The saturation field of the spin-½ Heisenberg three-leg triangular strip

Each cell n ∈ ℤ has spins aₙ, bₙ and cₙ of length ½ (ħ = 1), and

H = H₀ − h Sᶻ_total, with H₀ = Σₙ [aₙ·aₙ₊₁ + bₙ·bₙ₊₁ + cₙ·cₙ₊₁ + 0.5 (aₙ·bₙ + bₙ·cₙ + bₙ·aₙ₊₁ + cₙ·bₙ₊₁)].

Bracket h_sat, the least h at which the polarized state is a ground state.

Upper bounds are rounded up.

The polarized state has ⟨H₀⟩ = 3 × 1/4 + 4 × 0.5 × 1/4 = 1.25 per cell. A magnon (one spin lowered by a step) of momentum k costs an eigenvalue of h + T, where the Hermitian matrix T has

T_aa = −1.5 + cos k, T_bb = −2 + cos k, T_cc = −1.5 + cos k, T_ab = 0.25 (1 + e^(−ik)), T_ac = 0, T_bc = 0.25 (1 + e^(−ik)).

With u = cos k, det(h + T) = (h + u − 1.5)(h² + 2uh − 3.5h + u² − 3.75u + 2.75). This is h(h − 1.5)(h − 0.5) at k = 0 and (h − 3)(h − 2.5)² at k = π. Over all k, the largest root in h occurs at k = π. Below it a magnon lowers the energy, so h_sat ≥ h₁ = 3, where det(h + T) = (u + 1)(u + 1.5)(u + 1.25).

For each spin let ν = ½ − Sᶻ and β = S⁺. Then, summing the quadratic form over sites, H = const + β†(h + T)β + V, with

V = Σₙ [ν(aₙ)ν(aₙ₊₁) + ν(bₙ)ν(bₙ₊₁) + ν(cₙ)ν(cₙ₊₁) + 0.5 [ν(aₙ)ν(bₙ) + ν(bₙ)ν(cₙ) + ν(bₙ)ν(aₙ₊₁) + ν(cₙ)ν(bₙ₊₁)]].

Every part is nonnegative at h₁, so h_sat = h₁ exactly.

For comparison, H is the sum of the translates of

K = a₁·a₂ + b₁·b₂ + c₁·c₂ + (1/4) (a₁·b₁ + a₂·b₂ + b₁·c₁ + b₂·c₂) + (1/2) (b₁·a₂ + c₁·b₂) − h[(1/2) (aᶻ₁ + aᶻ₂ + bᶻ₁ + bᶻ₂ + cᶻ₁ + cᶻ₂)],

whose polarized state lies below all its states with 1, 2, 3 and 4 magnons beyond h ≈ 3.0513, 2.613, 2.333 and 1.306 respectively (no larger number needs more than the highest of these), so h_sat ≤ 3.052. Adding to K the best terms that cancel between translates gives 3.00001.

With coupling g on aₙ·bₙ + bₙ·cₙ + bₙ·aₙ₊₁ + cₙ·bₙ₊₁:

g | h₁ | reached at | best upper bound on c₁…a₄
−0.5 | 1.5 | k = π | 1.5743
0.25 | 2.5 | k = π | 2.5001
0.75 | 3.5 | k = π | 3.5001
1 | 4 | k = π | 4.0001
1.5 | 5.0625 | cos k = −11/16 | 5.0626
2 | 6.25 | cos k = −1/4 | 6.2501